Critical couplings of the finite-range well (1 − r)²/√r in four dimensions, from Birman–Schwinger traces

In the continuum in four dimensions, H = −∇² − g v(r) (ħ = 1, mass ½), with v(r) = (1 − r)²/√r for r < 1 and v = 0 beyond. Bound states with ℓ = 0 appear at couplings g₁ < g₂ < …. Bound the first two from the sums Tₙ = Σⱼ gⱼ⁻ⁿ, then repeat for ℓ = 1 and for ℓ = 2.

Bounds are rounded outwards (lower ones down, upper ones up). Percentages come from the printed numbers.

At zero energy the radial function is f, with f″ + 3f′/r = −g v f and f(0) = 1. It joins 1/r² at r = 1 when the Jost function D(g) = f(1) + f′(1)/2 vanishes. In f = Σ(−g)ⁿfₙ, with f₀ = 1, the step from v fₙ to fₙ₊₁ turns r^p into r^(p+2)/((p + 2)(p + 4)). With D = Σ(−g)ⁿdₙ, so that dₙ₊₁ = ∫₀¹ r v fₙ dr/2:

v f₀ = 1/√r − 2√r + r^(3/2)
f₁ = 4r^(3/2)/21 − 8r^(5/2)/45 + 4r^(7/2)/77
d₁ = 1/3 − 2/5 + 1/7 = 8/105 ≈ 0.07619048
v f₁ = 4r/21 − 176r²/315 + 296r³/495 − 976r⁴/3465 + 4r⁵/77
f₂ = 4r³/315 − 22r⁴/945 + 296r⁵/17325 − 61r⁶/10395 + 4r⁷/4851
d₂ = 2/63 − 22/315 + 148/2475 − 244/10395 + 2/539 = 706/363825 ≈ 0.001940493
d₃ ≈ 0.00002462077, d₄ ≈ 1.866109×10⁻⁷, d₅ ≈ 9.391499×10⁻¹⁰, d₆ ≈ 3.364281×10⁻¹²

Decimals are shown rounded, and later steps use unrounded values. D is the determinant Π(1 − g/gⱼ) of a positive kernel, so T₁ = d₁, T₂ = d₁T₁ − 2d₂, and so on by Newton's identities:

T₂ = 64/11025 − 1412/363825 = 4/2079 ≈ 0.001924002
T₃ = 32/218295 − 5648/38201625 + 3949384/53469541125 = 22184/305540235 ≈ 0.00007260582
T₄ ≈ 5.531872×10⁻⁶ − 3.733513×10⁻⁶ + 1.875868×10⁻⁶ − 7.464435×10⁻⁷ ≈ 2.927784×10⁻⁶
T₅ ≈ 1.200263×10⁻⁷, T₆ ≈ 4.943458×10⁻⁹

Positivity means Tₙ^(−1/n) < g₁ < Tₙ₋₁/Tₙ. By Bonferroni's inequalities, the first zero of D cut off at order n is a lower bound for odd n and an upper one for even n. A validated node count gives 24.23206 < g₁ < 24.23207, and brackets give each printed bound's relative error, from the middle of that interval.

n | Tₙ^(−1/n) | Tₙ₋₁/Tₙ | zero at order n
1 | 13.1 (46%) | none | 13.1 (46%)
2 | 22.7 (6.3%) | 39.6 (63%) | none
3 | 23.97 (1.1%) | 26.5 (9.4%) | 22.0 (9.2%)
4 | 24.174 (0.24%) | 24.80 (2.3%) | 24.73 (2.1%)
5 | 24.218 (0.058%) | 24.40 (0.69%) | 24.193 (0.16%)
6 | 24.2285 (0.015%) | 24.280 (0.20%) | 24.2347 (0.011%)

Four traces also define a 2×2 Ritz problem, (T₁ − gT₂)(T₃ − gT₄) = (T₂ − gT₃)², or g² − 230.6654g + 5063.095 = 0. Its roots G₁ ≈ 24.566 and G₂ ≈ 206.10 give g₁ ≤ 24.57, 1.7 times closer than T₃/T₄, and g₂ ≤ 207. Taking G₂⁻⁴ ≈ 5.54×10⁻¹⁰ out of T₄ raises that trace's bound from 24.1749 to g₁ ≥ 24.1760, which removes 1.9% of its error. Taking G₁⁻² ≈ 0.0016570 out of T₂ gives g₂ ≥ 61.1, which is 22% below the node count's g₂ ≈ 78.722.

For ℓ = 1, the divisor is (p + 2)(p + 6) and D = f(1) + f′(1)/4:
v f₀ = 1/√r − 2√r + r^(3/2)
f₁ = 4r^(3/2)/33 − 8r^(5/2)/65 + 4r^(7/2)/105
d₁ = 1/6 − 1/5 + 1/14 = 4/105 ≈ 0.03809524
v f₁ = 4r/33 − 784r²/2145 + 6088r³/15015 − 272r⁴/1365 + 4r⁵/105
f₂ = 4r³/693 − 49r⁴/4290 + 6088r⁵/675675 − 68r⁶/20475 + 4r⁷/8085
d₂ = 1/99 − 49/2145 + 1522/75075 − 34/4095 + 1/735 = 103/175175 ≈ 0.0005879834
d₃ ≈ 5.061763×10⁻⁶, d₄ ≈ 2.801605×10⁻⁸
T₂ = 16/11025 − 206/175175 = 62/225225 ≈ 0.0002752803
T₃ = 248/23648625 − 412/18393375 + 860066/56638106525 ≈ 3.272787×10⁻⁶
T₄ ≈ 1.2467760×10⁻⁷ − 1.6186024×10⁻⁷ + 1.9282906×10⁻⁷ − 1.1206419×10⁻⁷ ≈ 4.358223×10⁻⁸
Then g² − 590.3796g + 38017.94 = 0, so 69.21 ≤ g₁ ≤ 73.6 and, from T₃, 109 ≤ g₂ ≤ 517.

For ℓ = 2, the divisor is (p + 2)(p + 8) and D = f(1) + f′(1)/6:
v f₀ = 1/√r − 2√r + r^(3/2)
f₁ = 4r^(3/2)/45 − 8r^(5/2)/85 + 4r^(7/2)/133
d₁ = 1/9 − 2/15 + 1/21 = 8/315 ≈ 0.02539683
v f₁ = 4r/45 − 208r²/765 + 31256r³/101745 − 1744r⁴/11305 + 4r⁵/133
f₂ = 4r³/1215 − 26r⁴/3825 + 31256r⁵/5595975 − 218r⁶/101745 + 4r⁷/12103
d₂ = 2/405 − 26/2295 + 15628/1526175 − 436/101745 + 2/2793 = 8978/32049675 ≈ 0.0002801276
d₃ ≈ 1.814602×10⁻⁶, d₄ ≈ 7.860223×10⁻⁹
T₂ = 64/99225 − 17956/32049675 = 388/4578525 ≈ 0.00008474345
T₃ = 3104/1442235375 − 71824/10095647625 + 1523093344/279784720890675 ≈ 4.816663×10⁻⁷
T₄ ≈ 1.2232794×10⁻⁸ − 2.3738983×10⁻⁸ + 4.6085118×10⁻⁸ − 3.1440893×10⁻⁸ ≈ 3.138036×10⁻⁹
Then g² − 1145.980g + 148894.5 = 0, so 133.6 ≤ g₁ ≤ 150 and, from T₃, 176 ≤ g₂ ≤ 997.

In these two cases node counts give g₁ ≈ 70.117 and 137.59, and g₂ ≈ 150.37 and 243.31, so g₂/g₁ goes from 3.25 to 2.14 and 1.77. Bargmann's 1/T₁ now falls short of g₁ by 63% and 71%, and T₂^(−1/2) by 14% and 21%. These intervals don't order the second ℓ = 0 level and the first ℓ = 2 level, which the node count puts at g ≈ 78.722 and 137.59.